Bazley's bounds for two charged anyons with statistics parameter 2/3 in a trap

Two anyons in a plane gain the phase exp(iπα), α = 2/3, on exchange, and their wavefunction vanishes at contact. They have H = ½(p₁² + p₂² + r₁² + r₂²) + V in oscillator units, with V = 10/r at distance r. E is the lowest level with relative angular momentum −2 + α and an unexcited centre of mass.

Bounds are rounded outwards (lower ones down, upper ones up). Gaps and other percentages come from the printed numbers.

Write the state as f(r) times the free r^(4/3) exp(−r²/4). On f, H = 10/3 + K + V, and means ⟨…⟩ have the weight r^(11/3) exp(−r²/2). Here Krᵏ = k rᵏ − k(k + 8/3) rᵏ⁻², so Kr² = −28/3 + 2r² and Kr⁴ = −(80/3)r² + 4r⁴. ⟨Krᵏ⟩ = 0 and ⟨r⟩ = μ = √2 Γ(17/6)/Γ(7/3) ≈ 2.048363 give ⟨r⁻¹⟩ = (3/11)μ, ⟨r²⟩ = 14/3, ⟨r³⟩ = (17/3)μ, ⟨r⁴⟩ = 280/9, ⟨r⁵⟩ = (391/9)μ, ⟨r⁶⟩ = 7280/27, ⟨r⁷⟩ = (11339/27)μ, ⟨r⁸⟩ = 232960/81 and ⟨r⁹⟩ = (396865/81)μ.

K has eigenfunctions f₀ = 1, f₁ = 1 − (3/14)r² and f₂ = 1 − (3/7)r² + (9/280)r⁴, at 0, 2 and 4, and ⟨f₁²⟩ = ⟨1 − (3/7)r² + (9/196)r⁴⟩ = 1 − 2 + 10/7 = 3/7 and ⟨f₂²⟩ = ⟨1 − (6/7)r² + (243/980)r⁴ − (27/980)r⁶ + (81/78400)r⁸⟩ = 1 − 4 + 54/7 − 52/7 + 104/35 = 9/35. If P projects on the first n, Schwarz's inequality gives Bazley's V ≥ P(PV⁻¹P)⁻¹P. K plus this smaller operator is an n × n matrix with all other levels untouched, so its levels are lower bounds. V⁻¹ = r/10 needs
⟨f₀|r|f₀⟩ = ⟨r⟩ = μ
⟨f₀|r|f₁⟩ = ⟨r − (3/14)r³⟩ = μ − (17/14)μ = −(3/14)μ
⟨f₁|r|f₁⟩ = ⟨r − (3/7)r³ + (9/196)r⁵⟩ = μ − (17/7)μ + (391/196)μ = (111/196)μ
⟨f₀|r|f₂⟩ = ⟨r − (3/7)r³ + (9/280)r⁵⟩ = μ − (17/7)μ + (391/280)μ = −(9/280)μ
⟨f₁|r|f₂⟩ = ⟨r − (9/14)r³ + (243/1960)r⁵ − (27/3920)r⁷⟩ = μ − (51/14)μ + (10557/1960)μ − (11339/3920)μ = −(117/784)μ
⟨f₂|r|f₂⟩ = ⟨r − (6/7)r³ + (243/980)r⁵ − (27/980)r⁷ + (81/78400)r⁹⟩ = μ − (34/7)μ + (10557/980)μ − (11339/980)μ + (11339/2240)μ = (6381/15680)μ.
Normalized, V⁻¹ ≈ [[0.2048, −0.06705, −0.01298], [−0.06705, 0.2707, −0.09208], [−0.01298, −0.09208, 0.3242]], which is inverted before rounding.
n = 1 gives the level 10/(μ) ≈ 4.882, but f₁ stays at 2, so only E − 10/3 ≥ 2.
For n = 2, inverting and adding K gives [[5.313, 1.316], [1.316, 6.020]], with lowest eigenvalue 5.6665 − √(0.3535² + 1.316²) ≈ 4.304, but f₂ stays at 4, so only E − 10/3 ≥ 4.
For n = 3, inverting and adding K gives [[5.4391, 1.5735, 0.6648], [1.5735, 6.5448, 1.3540], [0.6648, 1.3540, 7.4960]], with lowest eigenvalue 4.301 < 6, so E − 10/3 ≥ 4.301.

From above, ⟨1/r − (3/14)r⟩ = (3/11)μ − (3/14)μ = (9/154)μ and ⟨1/r − (3/7)r + (9/196)r³⟩ = (3/11)μ − (3/7)μ + (51/196)μ = (225/2156)μ give the Ritz matrix [[5.5864, 1.8286], [1.8286, 6.9879]], with lowest eigenvalue 6.28715 − √(0.70075² + 1.8286²) ≈ 4.329. Here are the bounds on E − 10/3, with gaps relative to V's shift of this level, about 4.30.
n | lower | upper | gap
1 | 2.000 | 5.587 | 83%
2 | 4.000 | 4.329 | 7.7%
4 | 4.301426 | 4.301455 | 0.00067%
8 | 4.301429 | 4.301449 | 0.00047%
16 | 4.3014350 | 4.3014423 | 0.00017%
32 | 4.3014383 | 4.3014405 | 5.1×10⁻⁵%
The last step divides the gap by 0.00017/(5.1×10⁻⁵) ≈ 3.3 ≈ 2^1.7, and 73% of the rest is the lower bound's, measured from the middle of the final enclosure. Even functions miss the cusp f′(0)/f(0) = 30/11. Inner projections and Rayleigh–Ritz on 6 powers of r, odd ones included (20 ms), give 4.30143990466 ≤ E − 10/3 ≤ 4.30143990491. Altogether 7.63477323799 ≤ E ≤ 7.63477323825.